A Delsarte–Yudin test of the axes through the tensor product of simplices with 3, 3 and 3 vertices as a ground state of 1/r⁴ on ℝP⁷

N = 27 undirected axes in ℝ⁸ act as classical particles. Two at an angle θ have the distance r = sin θ. The energy E sums 1/r⁴ over all 351 pairs, and E₀ is its minimum. The candidate is the axes through the tensor products of unit vectors to the vertices of regular simplices of 3, 3 and 3 points.

Bounds are rounded outwards (lower ones down, upper ones up). Unlike other decimals, differences from a bound (also as percentages) use its printed value.

Inner products multiply. Changing a factor contributes −1/2, −1/2 and −1/2 respectively, in 2, 2 and 2 ways. For axes these inner products are squared.

With t = cos²θ, a pair has f(t) = 1/(1 − t)². The zonal polynomials of ℝP⁷ are P₁ = (8t − 1)/7, P₂ = (40t² − 20t + 1)/21, P₃ = (896t³ − 840t² + 180t − 5)/231, P₄ = (3840t⁴ − 5376t³ + 2240t² − 280t + 5)/429, P₅ = (22528t⁵ − 42240t⁴ + 26880t³ − 6720t² + 560t − 7)/1001, … Decimals are calculated from unrounded values, and then rounded.
t | partners n | f | P₁ | P₂ | P₃ | P₄ | P₅
1/64 | 8 | 4096/3969 | −1/8 | 17/512 | −233/22528 | 2287/851968 | 0.00020921
1/16 | 12 | 256/225 | −1/14 | −1/224 | 17/1232 | −427/36608 | 3937/512512
1/4 | 6 | 16/9 | 1/7 | −1/14 | 1/154 | 2/143 | −10/1001
So E/N = ½ Σ n f = 1616176/99225. The candidate's structure factors S_k = 1 + Σ n P_k are S₁ = 0, S₂ = 351/448, S₃ = 3159/2816, S₄ = 0.96542, S₅ = 1.0339, so it's a 1-design. Any configuration's S_k are sums of squares, and for h = Σ c_k P_k,
2E/N = 27c₀ − h(1) + Σ n (f − h) + Σ_(k≥1) c_k S_k.
A bound needs h ≤ f and c₁, c₂, … ≥ 0.

Interpolating f at its own 1/64, 1/64, 1/16, 1/16, 1/4, 1/4 gives Newton coefficients 4096/3969, 524288/250047, 3.41073, 4.89057, 8.6082, 14.2609, and h = 1.51273 + 5.65045 P₁ + 8.81785 P₂ + 7.36753 P₃ + 3.30172 P₄ + 0.633661 P₅. It proves E₀/N ≥ 6.779, and misses the candidate by (c₂S₂ + c₃S₃ + c₄S₄ + c₅S₅)/2 ≈ 9.51.

With S₁ = 0 the 26 partners have the mean t = 19/208, so Jensen's inequality suggests a tangent nearby. At t = 1/10, f = 100/81 and f′ = 2000/729, so the tangent is h = 950/729 + (1750/729) P₁. The slack f − h = (100/729)(t − 1/10)²(29 − 20t)/(1 − t)² is nonnegative on [0, 1). Hence E₀/N ≥ (27c₀ − h(1))/2 = (27 × 950/729 − 100/27)/2, and
15.740 ≤ E₀/N ≤ 16.288.

These bounds differ by 0.548, which is 12% of the 4.51 saved over random positions. Of the slack, 21.1% comes from t = 1/64, 6.7% from t = 1/16 and 72.2% from t = 1/4. The candidate is not a ground state: numerical descent reaches a verified E/N ≤ 15.812, which is below the candidate's E/N by 0.476, or 87% of the gap. So 15.740 ≤ E₀/N ≤ 15.812.